Lowest energy at 8 flux quanta per cell in a hexagonal lattice with plane group p3m1

A spinless charge in the infinite plane has H = (−i∇ − A)² + V, with

V = 0.2 C₁ + 0.05 C₂
C₁ = sin x − sin y − sin(x − y)
C₂ = sin(3x − 2y) − sin(3x − y) + sin(2x − 3y) − sin(2x + y) − sin(x − 3y) + sin(x + 2y)

The coordinates are the phases bᵢ·r of the cell's reciprocal basis, so ∇² = ∂x² + ∂x∂y + ∂y², with energies in units of ħ²b₁²/2m. Reciprocal vectors G = (h, j) have integer entries, and |G|² = h² + hj + j². Lengths are in units of 1/b₁. The field B = curl A is uniform, and B times the cell's area is 2π × 8. Bound the bottom E₀ of the spectrum.

Bounds are rounded outwards (lower ones down, upper ones up) unless marked ≈, and the factors exp(−X/2) and √(1 − exp(−X)) below are rounded up. Percentages come from the printed numbers.

The cell's area is 4π²/√0.75, so B ≈ 1.102658, and without V the Landau levels are (2n + 1)B. Term by term V ≥ −(0.2×3 + 0.05×6) = −0.9, and subdividing the cell proves V ≥ v = −0.464. Hence E₀ ≥ B + v ≥ 0.638. By the diamagnetic inequality, E₀ is also at least its value with no field, which plane waves put above −0.061. To mix the two, let K = (−i∇ − A)² ≥ B and write H = 0.9K + (0.1K + V). The bracket is at least the bottom of −0.1∇² + V, which plane waves put above −0.281. So E₀ ≥ 0.9B − 0.281 ≥ 0.711, better than either.

Let P project on the lowest Landau level. It turns a wave exp(iG·r) into exp(−X/2) times a unitary, with X = |G|²/2B. These are the waves of V and V²:

wave | G² | sum of coefficients' sizes ≤ | X | exp(−X/2) ≤
C₁ | 1 | 3 | 0.453 | 0.798
C₂ | 7 | 6 | 3.17 | 0.205
C₃ = cos x + cos y + cos(x − y) | 1 | 3 | 0.453 | 0.798
C₄ = cos(2x − y) + cos(x − 2y) + cos(x + y) | 3 | 3 | 1.36 | 0.507
C₆ = cos(3x − 2y) + cos(3x − y) + cos(2x − 3y) + cos(2x + y) + cos(x − 3y) + cos(x + 2y) | 7 | 6 | 3.17 | 0.205
C₇ = cos 3x + cos 3y + cos(3x − 3y) | 9 | 3 | 4.081 | 0.130
C₈ = cos(4x − 2y) + cos(2x − 4y) + cos(2x + 2y) | 12 | 3 | 5.44 | 0.066
C₉ = cos(4x − 3y) + cos(4x − y) + cos(3x − 4y) + cos(3x + y) + cos(x − 4y) + cos(x + 3y) | 13 | 6 | 5.89 | 0.053
C₁₀ = cos 4x + cos 4y + cos(4x − 4y) | 16 | 3 | 7.26 | 0.027
C₁₁ = cos(5x − 4y) + cos(5x − y) + cos(4x − 5y) + cos(4x + y) + cos(x − 5y) + cos(x + 4y) | 21 | 6 | 9.52 | 0.009
C₁₂ = cos 5x + cos 5y + cos(5x − 5y) | 25 | 3 | 11.3 | 0.004
C₁₃ = cos(6x − 3y) + cos(3x − 6y) + cos(3x + 3y) | 27 | 3 | 12.2 | 0.003
C₁₄ = cos(6x − 4y) + cos(6x − 2y) + cos(4x − 6y) + cos(4x + 2y) + cos(2x − 6y) + cos(2x + 4y) | 28 | 6 | 12.7 | 0.002

So ‖PVP‖ ≤ 0.6×0.798 + 0.3×0.205 = 0.5403. Each wave leaks out of the level with amplitude √(1 − exp(−X)), so the squared coupling to higher levels is at most (0.6×0.604 + 0.3×0.979)² ≤ 0.431. It's also at most ‖PV²P‖, and
V² = 0.0675 − 0.0425 C₃ + 0.0225 C₄ + 0.0075 C₆ − 0.02 C₇ − 0.0175 C₈ + 0.01 C₉ − 0.0025 C₁₀ + 0.0025 C₁₁ − 0.0025 C₁₂ + 0.0025 C₁₃ − 0.00125 C₁₄
makes that at most 0.0675 + 0.1275×0.798 + 0.0675×0.507 + 0.045×0.205 + 0.06×0.13 + 0.0525×0.066 + 0.06×0.053 + 0.0075×0.027 + 0.015×0.009 + 0.0075×0.004 + 0.0075×0.003 + 0.0075×0.002 ≤ 0.228. The two blocks of H are at least B − 0.5403 ≥ 0.5623 and 3B + v ≥ 2.8439. The 2×2 matrix with that diagonal and squared coupling 0.228 gives E₀ ≥ 0.466, which is no improvement. From above, the level's Gaussian state damps each wave by exp(−X). Centred at (4/3, 2/3)π, where C₁ ≈ −2.60 and C₂ ≈ 5.20, it gives E₀ ≤ 0.784.

The unitaries for (1, 0) and (0, 1) commute up to exp(±2πi × 1/8), so they reduce to 8×8 clock and shift matrices, times phases exp(iθ₁) and exp(iθ₂). Now let P keep N levels. At each θ, Ritz's method gives an upper bound. Any E < (2N + 1)B + v is a lower one if no eigenvalue falls below it on subtracting [PV²P − (PVP)²]/[(2N + 1)B + v − E] (Schur). The best state's energy is stationary in θ, so a grid of half-spacing δ misses it by at most ½Σ|V(G)|(|h| + |j|)²δ² ≈ 3.10δ², an allowance that the lower bounds include.

N | (2N + 1)B + v | E₀ ≥ | E₀ ≤ | width/(B − E₀) | allowance for θ | time
1 | 2.84 | 0.7727 | 0.7825 | 3.0% | 0.00016 | 2.0 s
2 | 5.05 | 0.7756 | 0.7774 | 0.55% | 0.00016 | 2.1 s
4 | 9.46 | 0.77635 | 0.77698 | 0.19% | 0.00016 | 3.9 s
8 | 18.28 | 0.77642 | 0.77660 | 0.055% | 0.00016 | 14 s

So 0.77642 ≤ E₀ ≤ 0.77660, and the lattice lowers the energy by between 0.32605 and 0.32624. The lowest level's upper bound alone finds 98% of the proved 0.32605. At other fields:

flux quanta | B | E₀ | B − E₀
0 | 0 | [−0.061, −0.060] | [0.060, 0.061]
4 | 0.5513 | [0.305, 0.307] | [0.244, 0.247]
8 | 1.102658 | [0.77642, 0.77660] | [0.32605, 0.32624]
16 | 2.2053 | [1.843, 1.844] | [0.361, 0.363]